First stop band for sound in a laminate of five layers

Longitudinal waves cross an infinite laminate of period 1, obeying −(p u′)′ = λ w u with λ = (2πν)². Its layers have thicknesses d = 0.05, 0.2, 0.4, 0.05 and 0.3, moduli p = 5, 50, 20, 4 and 1, and densities w = 5, 1, 1.5, 12 and 1. Bound the frequencies ν₁ and ν₂ at the edges of the first gap.

Bounds are rounded outwards (lower ones down, upper ones up). Percentages come from the printed numbers, and those after “at least” are rounded down.

The edges are the two lowest antiperiodic eigenvalues λⱼ = 1/xⱼ, and by Hadamard's theorem the period's transfer matrix has (2 + tr T)/4 = Π(1 − λxⱼ). A layer with r = d/p, m = wd and φ² = λrm multiplies (u, pu′) by [[cos φ, r sin φ/φ], [−λm sin φ/φ, cos φ]]. The running product T is a power series with exact rational coefficients, shown here cut short and rounded:

through layer | r | m | T₁₁ | T₁₂ | T₂₁ | T₂₂
1 | 0.01 | 0.25 | 1 − 0.00125λ + 2.6042×10⁻⁷λ² | 0.01 − 4.1667×10⁻⁶λ | −0.25λ + 0.00010417λ² | 1 − 0.00125λ + 2.6042×10⁻⁷λ²
2 | 0.004 | 0.2 | 1 − 0.00265λ + 1.3371×10⁻⁶λ² | 0.014 − 0.0000137λ | −0.45λ + 0.00048083λ² | 1 − 0.00365λ + 1.8871×10⁻⁶λ²
3 | 0.02 | 0.6 | 1 − 0.01765λ + 5.0854×10⁻⁵λ² | 0.034 − 0.0002107λ | −1.05λ + 0.0059708λ² | 1 − 0.01805λ + 5.4807×10⁻⁵λ²
4 | 0.0125 | 0.6 | 1 − 0.034525λ + 0.00021043λ² | 0.0465 − 0.00057945λ | −1.65λ + 0.021248λ² | 1 − 0.0422λ + 0.00027676λ²
5 | 0.3 | 0.3 | 1 − 0.574525λ + 0.015901λ² | 0.3465 − 0.019832λ | −1.95λ + 0.11036λ² | 1 − 0.10115λ + 0.0028963λ²

The full, unrounded product has
(2 + tr T)/4 ≈ 1 − 0.16891875 λ + 0.004699349 λ² − 5.202844×10⁻⁵ λ³ + 3.071389×10⁻⁷ λ⁴ − 1.125724×10⁻⁹ λ⁵ + …

The xⱼ are the Green's operator's eigenvalues, all positive, and Newton's identities give its traces sₙ = Σ xⱼⁿ:
s₁ = Σr Σm/4 = 0.3465×1.95/4 = 0.16891875
s₂ ≈ 0.16891875 s₁ − 0.004699349 × 2 ≈ 0.01913485
s₃ ≈ 0.16891875 s₂ − 0.004699349 s₁ + 5.202844×10⁻⁵ × 3 ≈ 0.002594512
s₄ ≈ 0.16891875 s₃ − 0.004699349 s₂ + 5.202844×10⁻⁵ s₁ − 3.071389×10⁻⁷ × 4 ≈ 0.0003559004
s₅ ≈ 0.16891875 s₄ − 0.004699349 s₃ + 5.202844×10⁻⁵ s₂ − 3.071389×10⁻⁷ s₁ + 1.125724×10⁻⁹ × 5 ≈ 4.887504×10⁻⁵

Since x₁ ≤ s₁, ν₁ ≥ 0.387 (Lyapunov, Krein). The ratio sₙ/sₙ₋₁ bounds x₁ from below, being a weighted mean of the xⱼ. Likewise the roots of (s₃ − xs₂)(s₅ − xs₄) = (s₄ − xs₃)² are Ritz values, and bound x₁ and x₂ from below. From these s₂ to s₅, x² − 0.150477x + 0.00180367 ≈ 0, so x₁ ≥ 0.13734 and x₂ ≥ 0.0131. Each leaves less of s₅ for the other: x₁⁵ + x₂⁵ ≤ s₅, with x₂ ≤ x₁, gives x₁ ≤ 0.13735 and x₂ ≤ 0.0259. The exact traces confirm all four. Without rounding, in terms of ν = 1/(2π√x), and ending at other traces, against a true gap of about 0.8666 (uncertified, from the roots of 2 + tr T):

last trace | ν₁ | ν₂ | share of the gap proved
1 | ≥ 0.387 | ≥ 0.547 | none
2 | [0.427, 0.473] | ≥ 0.564 | 10.5%
3 | [0.4293, 0.4323] | ≥ 0.736 | 35.0%
4 | [0.42944, 0.42957] | [0.918, 1.787] | 56.4%
5 | [0.4294491, 0.4294525] | [1.09, 1.39] | 76.2%
6 | [0.4294495, 0.4294497] | [1.19, 1.33] | 87.8%
7 | [0.4294495, 0.4294496] | [1.252, 1.306] | 94.9%
8 | [0.4294495, 0.4294496] | [1.278, 1.300] | 97.9%
9 | [0.4294495, 0.4294496] | [1.2890, 1.2973] | 99.2%

Nine traces take 24 ms and forbid 0.4294496 < ν < 1.2890, a band 100% as wide as its central frequency. By their upper bounds, the two edges supply at least 81% and 8.9% of s₁, and 99% and 0.13% of s₃. The travel time is Σ√(rm) ≈ 0.0500 + 0.0283 + 0.110 + 0.0866 + 0.300, so Bragg's condition gives ν ≈ 0.870, inside the gap.